Temple's bound with a proved gap for a 12-site piece of the triangular lattice in the Hubbard model

The sites, with one orbital each, lie on a triangular grid:

         1
   2   3   4   5
 6   7       8   9  10
          11      12

The 17 nearest-neighbour bonds are 2–3–4–5, 6–7, 8–9–10, 1–3, 1–4, 2–6, 2–7, 3–7, 4–8, 5–8, 5–9, 8–11, 9–12 and 10–12. The Hamiltonian is H = −t Σ hᵢⱼ + U Σ nᵢ↑nᵢ↓, where hᵢⱼ = Σσ (c†ᵢσ cⱼσ + h.c.) hops along a bond. Here t = 1 and U = 6, so energies are in units of t.

With five electrons and total spin 3/2, this finite lattice model has 5,148 multiplets, with energies E₀ ≤ E₁ ≤ …. We bound E₀ from both sides, using only products of the Hamiltonian with vectors.

Bounds are rounded outwards: lower ones (including Temple's ρ) down, and upper ones (the mean energies) up. Differences and percentages come from the printed numbers.

Temple's inequality says that a state with mean energy m and variance σ² gives E₀ ≥ m − σ²/(ρ − m), provided that m < ρ ≤ E₁. It follows from ⟨(H − E₀)(H − ρ)⟩ ≥ 0. A Ritz value for E₁ is an upper bound, so it can't serve as ρ. But the repulsion is positive, so no level Eⱼ falls as U grows, and at U = 0 all are known. The one-electron levels are −3.1793, −2.6364, −1.7470, −1.0298, −0.1942, 0.5384, 1 (three times), 1.3452, 1.7585 and 2.1446. Listing their occupations from the lowest up, the free quartets begin:

level | occupations | energy
E₀ | 2111 | −11.7718
E₁ | 1211 | −11.2289
E₂ | 21101 | −10.9362
E₃ | 12101 | −10.3933
E₄ | 1121 | −10.3395
E₅ | 21011 | −10.2190

The free E₁ gives ρ = −11.229, but at U = 6 the best trial state has m = −10.5201483, which is above it. So start from E₄ ≥ −10.340 and raise U in steps, with the start and the steps planned from the numerical low spectrum up to the final U. Eⱼ ≥ x means that at most j levels lie below x, so finding i of them in a window under x leaves at most j − i below the window, there and at all larger U. Residuals verify each value to 10⁻⁴ (0.06 s in all, without the planning).

U | known | eigenvalues found below that | conclusion
0.15 | E₄ ≥ −10.340 | −10.3477 | E₃ ≥ −10.348
2.2 | E₃ ≥ −10.348 | −10.3601 | E₂ ≥ −10.361
3.7 | E₂ ≥ −10.361 | −10.3709 | E₁ ≥ −10.371

So ρ = −10.371 is valid at U = 6, whereas such a chain from E₂ or E₃ is estimated to end near −10.95 or −10.42. The trial states are Lanczos vectors grown from the free ground quartet, which has Σ⟨nᵢ↑nᵢ↓⟩ = 0.02391 + 2×0.01776 + 0.04959 + 0.07146 + 0.03550 + 0.00662 + 0.06716 + 0.04205 + 2×0.00879 + 0.00285 = 0.35224, and so m ≈ −11.7718 + 6×0.35224. The tridiagonal matrix begins with −9.66, −0.31, −2.65, −1.98, −2.00 on its diagonal and 2.87, 1.91, 4.12, 2.94 beside it. Lehmann's bound is Temple's for the vector of the same Krylov space that makes it highest. Widths are shares of the 0.862 that m gains in all.

Lanczos steps | m ≥ E₀ | σ² | ρ − m | Temple | width | Lehmann | width
0 | −9.658 | 8.21 | −0.713 | no bound | – | no bound | –
1 | −10.4667 | 0.269 | 0.0957 | −13.28 | 326% | −13.22 | 319%
2 | −10.5024 | 0.0797 | 0.1314 | −11.11 | 70% | −10.98 | 55%
3 | −10.5150 | 0.0173 | 0.1440 | −10.64 | 15% | −10.609 | 11%
4 | −10.517 | 0.00739 | 0.146 | −10.568 | 5.9% | −10.550 | 3.8%
6 | −10.5192 | 0.00240 | 0.1482 | −10.536 | 1.9% | −10.5263 | 0.82%
8 | −10.51986 | 0.00102 | 0.14886 | −10.5268 | 0.81% | −10.5224 | 0.29%
10 | −10.52008 | 0.000285 | 0.14908 | −10.5220 | 0.22% | −10.52088 | 0.093%
12 | −10.520137 | 0.000052 | 0.149137 | −10.52049 | 0.041% | −10.52032 | 0.021%
15 | −10.5201483 | 0.00000685 | 0.1491483 | −10.520195 | 0.0054% | −10.520170 | 0.0025%

Taking E₀ ≈ −10.5201483, after three steps the upper bound is off by 0.0051 and Temple's by 0.12. The inequality allows the admixed states to sit at ρ, 0.149 above E₀, while their typical excitation energy σ²/(m − E₀) is 0.0173/0.0051 ≈ 3.4. The numerical E₁ ≈ −10.092 in place of ρ would narrow Temple's last bracket by a factor of 2.87. Temple's last bound is −10.520195, and Lehmann's best gives −10.520170 ≤ E₀ ≤ −10.5201483. This quartet is nondegenerate, with the next at least 0.1491483 higher.